Handy–Bessis bounds for the potential 5/r + 5r + r² (two dimensions, ℓ = 0)

A particle in two dimensions has H = p² + V(r), with V = 5/r + 5r + r² and ħ = 2m = 1. Its angular momentum is ℓ = 0. Bound the lowest level of this sector, E₀.

Bounds, including derived ones, are rounded outwards (lower ones down, upper ones up). Widths and widening factors come from the printed numbers.

The reduced radial function u obeys −u″ + Uu = Eu, with U = −0.25r⁻² + 5r⁻¹ + 5r + r², and vanishes at the origin like √r. The lowest state has no node, so μₜ = ∫rᵗ Gu dr, with G = √r, are the moments of a positive measure. For a test function Gh, (H − E)Gh = GR with
  R = −h″ − r⁻¹h′ + (r² + 5r + 5r⁻¹ − E)h.
At E = E₀, ∫GRu dr = 0. Taking h = rᵗ gives
  μₜ₊₂ + 5μₜ₊₁ − Eμₜ + 5μₜ₋₁ − t²μₜ₋₂ = 0
With μ₀ = 1, in terms of E, μ₁ and μ₋₁,
  μ₂ = E − 5μ₁ − 5μ₋₁
  μ₃ = −5 − 5E + 25μ₁ + Eμ₁ + 26μ₋₁
  μ₄ = 29 + 25E + E² − 130μ₁ − 10Eμ₁ − 130μ₋₁ − 5Eμ₋₁
  μ₅ = −145 − 135E − 10E² + 684μ₁ + 75Eμ₁ + E²μ₁ + 675μ₋₁ + 51Eμ₋₁

Their Hankel matrix must be positive, also when weighted by r⁻¹. For instance,
  μ₂ − μ₁² = E − 5μ₁ − 5μ₋₁ − μ₁² ≥ 0
  μ₁μ₃ − μ₂² = −E² − 5μ₁ + 5Eμ₁ + 10Eμ₋₁ + Eμ₁² − 24μ₁μ₋₁ − 25μ₋₁² ≥ 0
Where that fails, some h has R > 0, which the integral above forbids at E₀. At E = 10,
  h = r² + 200r + 200
  h′ = 2r + 200
  h″ = 2
  R = r⁴ + 205r³ + 1190r² − 995r − 1004 + 800r⁻¹
R is positive for r > 0, with minimum 67 at r ≈ 0.792. As h > 0 too, the local energy E + R/h exceeds E, and E₀ > 10 (Barta).
At E = 16,
  h = r⁴ − 10r³ + 33.4r² − 38r + 5
  h′ = 4r³ − 30r² + 66.8r − 38
  h″ = 12r² − 60r + 66.8
  R = r⁶ − 5r⁵ − 32.6r⁴ + 294r³ − 785.4r² + 890r − 403.6 + 63r⁻¹
R is positive for r > 0, with minimum 0.20 at r ≈ 1.90. Here h changes sign at r ≈ 0.151 and 2.20. Kept only where h < 0, so that hR < 0, the test function is a trial state of energy below E, so E₀ < 16.
The table has the best bounds found as more moments are used, each with an exactly checked h. Diagonalization guides the search for E. The interval's width is relative to the first excitation energy in this sector, E₁ − E₀ ≈ 5.62.

moments up to | matrix size | E₀ | width | seconds
r² | 2 | ≥ 10.8 | — | 0.02
r⁴ | 3 | ≥ 11.4 | — | 0.02
r⁶ | 4 | [12.6, 15.6] | 0.53 | 0.04
r⁸ | 5 | [13.45, 14.7] | 0.22 | 0.03
r¹⁰ | 6 | [13.48, 13.75] | 0.048 | 0.04
r¹² | 7 | [13.610, 13.647] | 0.0066 | 0.06
r¹⁴ | 8 | [13.6305, 13.643] | 0.0022 | 0.06
r¹⁶ | 9 | [13.6317, 13.6338] | 3.7×10⁻⁴ | 0.09
r²⁰ | 11 | [13.632813, 13.63289] | 1.4×10⁻⁵ | 0.1
r²⁴ | 13 | [13.6328316, 13.63283321] | 2.9×10⁻⁷ | 0.2

With moments up to r¹⁰: leaving out the matrix weighted by r⁻¹ widens the interval to [12.8, 17.2], by a factor of 16. Any positive factor may multiply both the measure and the test function, which changes the recursion. With moments up to r¹⁰, and factors scaled to the diagonalized state's size:

factor | E₀ | width
exp(−0.4r) | [13.50, 13.661] | 0.029
exp(−r) | [13.594, 13.69] | 0.017
exp(−2r) | [13.610, 13.651] | 0.0073
exp(−0.15r²) | [13.56, 13.648] | 0.016
exp(−0.4r²) | [13.627, 13.6336] | 0.0012
exp(−r²) | ≤ 13.6340 | —

With the factor exp(−0.4r²),
  R = −h″ + (1.6r − r⁻¹)h′ + (0.36r² + 5r + 1.6 + 5r⁻¹ − E)h
  0.36μₜ₊₂ + 5μₜ₊₁ + [1.6(t + 1) − E]μₜ + 5μₜ₋₁ − t²μₜ₋₂ = 0
At E = 13.58,
  h = r⁶ − 20r⁵ + 140r⁴ − 374r³ + 270r² + 204r + 54
  h′ = 6r⁵ − 100r⁴ + 560r³ − 1122r² + 540r + 204
  h″ = 30r⁴ − 400r³ + 1680r² − 2244r + 540
  R = 0.36r⁸ − 2.2r⁷ − 51.98r⁶ + 649.96r⁵ − 2690r⁴ + 5308.76r³ − 5441.16r² + 2868.48r − 706.92 + 66r⁻¹
R is positive for r > 0, with minimum 0.95 at r ≈ 0.943. Also h > 0, so E₀ > 13.58.
At E = 13.67,
  h = r⁶ − 40r⁴ + 138.6r³ − 100r² − 101.3r − 20
  h′ = 6r⁵ − 160r³ + 415.8r² − 200r − 101.3
  h″ = 30r⁴ − 480r² + 831.6r − 200
  R = 0.36r⁸ + 5r⁷ − 16.87r⁶ − 145.104r⁵ + 847.8r⁴ − 1744.09r³ + 1706.3r² − 786.789r + 134.9 + 1.3r⁻¹
R is positive for r > 0, with minimum 0.34 at r ≈ 1.36. Here h changes sign at r ≈ 2.96, so E₀ < 13.67.

moments up to | E₀ with this factor | width | seconds
r² | ≥ 11.9 | — | 0.02
r⁴ | [12.0, 14.4] | 0.43 | 0.03
r⁶ | [13.50, 14.3] | 0.14 | 0.04
r⁸ | [13.593, 13.663] | 0.012 | 0.03
r¹⁰ | [13.627, 13.6336] | 0.0012 | 0.06
r¹² | [13.63267, 13.6335] | 1.5×10⁻⁴ | 0.06
r¹⁴ | [13.632820, 13.632844] | 4.3×10⁻⁶ | 0.06
r¹⁶ | [13.6328301, 13.63283336] | 5.8×10⁻⁷ | 0.08
r²⁰ | [13.63283300, 13.63283302] | 3.6×10⁻⁹ | 0.1

Let E* be the lowest level for ℓ = 1. With test functions r^(3/2) exp(−0.4r²) h,
  R = −h″ + (1.6r − 3r⁻¹)h′ + (0.36r² + 5r + 3.2 + 5r⁻¹ − E)h
  0.36μₜ₊₂ + 5μₜ₊₁ + [1.6(t + 2) − E]μₜ + 5μₜ₋₁ − t(t + 2)μₜ₋₂ = 0
  μ₂ = (−80 + 25E − 125μ₁ − 125μ₋₁)/9
  μ₃ = (8875 − 3125E + 14545μ₁ + 225Eμ₁ + 16300μ₋₁)/81
  μ₄ = (−977975 + 336625E + 5625E² − 1648250μ₁ − 56250Eμ₁ − 1857500μ₋₁ − 28125Eμ₋₁)/729
At E = 14.7,
  h = r⁴ + 30r³ − 170r² + 190r + 145
  h′ = 4r³ + 90r² − 340r + 190
  h″ = 12r² + 180r − 340
  R = 0.36r⁶ + 15.8r⁵ + 83.7r⁴ − 977.6r³ + 2539.2r² − 2456r + 642.5 + 155r⁻¹
R is positive for r > 0, with minimum 1.4 at r ≈ 1.07. Also h > 0, so E* > 14.7.
At E = 15.05,
  h = r⁴ − 10r³ + 35r² − 40r − 6
  h′ = 4r³ − 30r² + 70r − 40
  h″ = 12r² − 60r + 70
  R = 0.36r⁶ + 1.4r⁵ − 42.85r⁴ + 236.1r³ − 578.91r² + 705r − 408.9 + 90r⁻¹
R is positive for r > 0, with minimum 0.13 at r ≈ 1.71. Here h changes sign at r ≈ 3.00, so E* < 15.05.
Moments up to r²⁰ put E* in [14.90859212, 14.90859213], and E* − E₀ in [1.27575910, 1.27575913].